Moments of a positive wave function for a sextic potential in two dimensions

(a) A particle in two dimensions has H = −∇² + V with V = r⁶/4 + 2r⁴ + 2r² (ħ²/2m = 1). E₀ is its lowest energy with angular momentum ℓ = 1. Enclose E₀ by the method of Handy and Bessis, with no trial state.
(b) As in (a), with ℓ = 2.
(c) As in (a), with ℓ = 3.

Bounds are rounded outwards (lower ones down, upper ones up). Gaps and percentages come from the rounded numbers as printed.

(a) Writing ψ = re^(iθ)f(r) makes f a radial function in 4 dimensions, with ∇²f = f″ + 3f′/r and weight r³.

The lowest eigenfunction f is positive, so μₙ = (r²ⁿ e^(−r⁴/8 − r²), f) are moments of a positive measure; set μ₀ = 1. Moving H onto the test function gives Eμₙ = (H(r²ⁿ e^(−r⁴/8 − r²)), f), which fixes each next moment.

Eμ₀ = 8μ₀ + μ₁ gives μ₁ = E − 8. Now μ₁ ≥ 0, that is E ≥ 8.

Eμ₁ = −8μ₀ + 16μ₁ + 3μ₂ gives μ₂ = (E² − 24E + 136)/3. By Cauchy–Schwarz, μ₀μ₂ − μ₁² ≥ 0, that is −E² + 12E − 28 ≥ 0. Its real zeros are near 3.17 and 8.82843. It is negative for E ≥ 8.829, so E₀ < 8.829.

Eμ₂ = −24μ₁ + 24μ₂ + 5μ₃ gives μ₃ = (E³ − 48E² + 784E − 3840)/15. By Cauchy–Schwarz, μ₁μ₃ − μ₂² ≥ 0, that is −E⁴ + 36E³ − 368E² + 1152E − 160 ≥ 0. Its real zeros are near 0.146, 5.93, 8.74877 and 21.2. It is negative on [8, 8.748], so E₀ > 8.748.

Eμ₃ = −48μ₂ + 32μ₃ + 7μ₄ gives μ₄ = (E⁴ − 80E³ + 2560E² − 34688E + 155520)/105. By Cauchy–Schwarz, μ₂μ₄ − μ₃² ≥ 0, that is −E⁶ + 76E⁵ − 2012E⁴ + 22784E³ − 101056E² − 51200E + 1267200 ≥ 0. Its real zeros are near −2.78, 8.766071, 21.1 and 33.7. It is negative on [8.7661, 8.829], so E₀ < 8.7661.

So 8.7480 ≤ E₀ ≤ 8.7661, a gap of 0.21% of the height above the bottom of the well. Numerically (uncertified) E₀ ≈ 8.76260. On the same scale the lower bounds 8.0000 and 8.7480 miss it by 8.7% and 0.17%, and the upper bounds 8.8290 and 8.7661 by 0.76% and 0.040%.

(b) Writing ψ = r²e^(2iθ)f(r) makes f a radial function in 6 dimensions, with ∇²f = f″ + 5f′/r and weight r⁵.

Eμ₀ = 12μ₀ + 2μ₁ gives μ₁ = (E − 12)/2. Now μ₁ ≥ 0, that is E ≥ 12.

Eμ₁ = −12μ₀ + 20μ₁ + 4μ₂ gives μ₂ = (E² − 32E + 264)/8. By Cauchy–Schwarz, μ₀μ₂ − μ₁² ≥ 0, that is −E² + 16E − 24 ≥ 0. Its real zeros are near 1.68 and 14.3246. It is negative for E ≥ 14.33, so E₀ < 14.33.

Eμ₂ = −32μ₁ + 28μ₂ + 6μ₃ gives μ₃ = (E³ − 60E² + 1288E − 8928)/48. By Cauchy–Schwarz, μ₁μ₃ − μ₂² ≥ 0, that is −E⁴ + 48E³ − 640E² + 1920E + 5184 ≥ 0. Its real zeros are near −1.66, 8.06, 14.06346 and 27.5. It is negative on [12, 14.063], so E₀ > 14.063.

So 14.063 ≤ E₀ ≤ 14.330, a gap of 1.9% of the height above the bottom of the well. Numerically (uncertified) E₀ ≈ 14.1254. On the same scale the lower bounds 12.000 and 14.063 miss it by 15% and 0.44%, and the upper by 1.4%.

(c) Writing ψ = r³e^(3iθ)f(r) makes f a radial function in 8 dimensions, with ∇²f = f″ + 7f′/r and weight r⁷.

Eμ₀ = 16μ₀ + 3μ₁ gives μ₁ = (E − 16)/3. Now μ₁ ≥ 0, that is E ≥ 16.

Eμ₁ = −16μ₀ + 24μ₁ + 5μ₂ gives μ₂ = (E² − 40E + 432)/15. By Cauchy–Schwarz, μ₀μ₂ − μ₁² ≥ 0, that is −E² + 20E + 8 ≥ 0. Its real zeros are near −0.392 and 20.3923. It is negative for E ≥ 20.4, so E₀ < 20.4.

Eμ₂ = −40μ₁ + 32μ₂ + 7μ₃ gives μ₃ = (E³ − 72E² + 1912E − 17024)/105. By Cauchy–Schwarz, μ₁μ₃ − μ₂² ≥ 0, that is −E⁴ + 60E³ − 964E² + 1920E + 27776 ≥ 0. Its real zeros are near −4.04, 10.2, 19.8264 and 34.0. It is negative on [16, 19.82], so E₀ > 19.82.

So 19.82 ≤ E₀ ≤ 20.40, a gap of 2.9% of the height above the bottom of the well. Numerically (uncertified) E₀ ≈ 19.997. On the same scale the lower bounds 16.00 and 19.82 miss it by 20% and 0.89%, and the upper by 2.0%.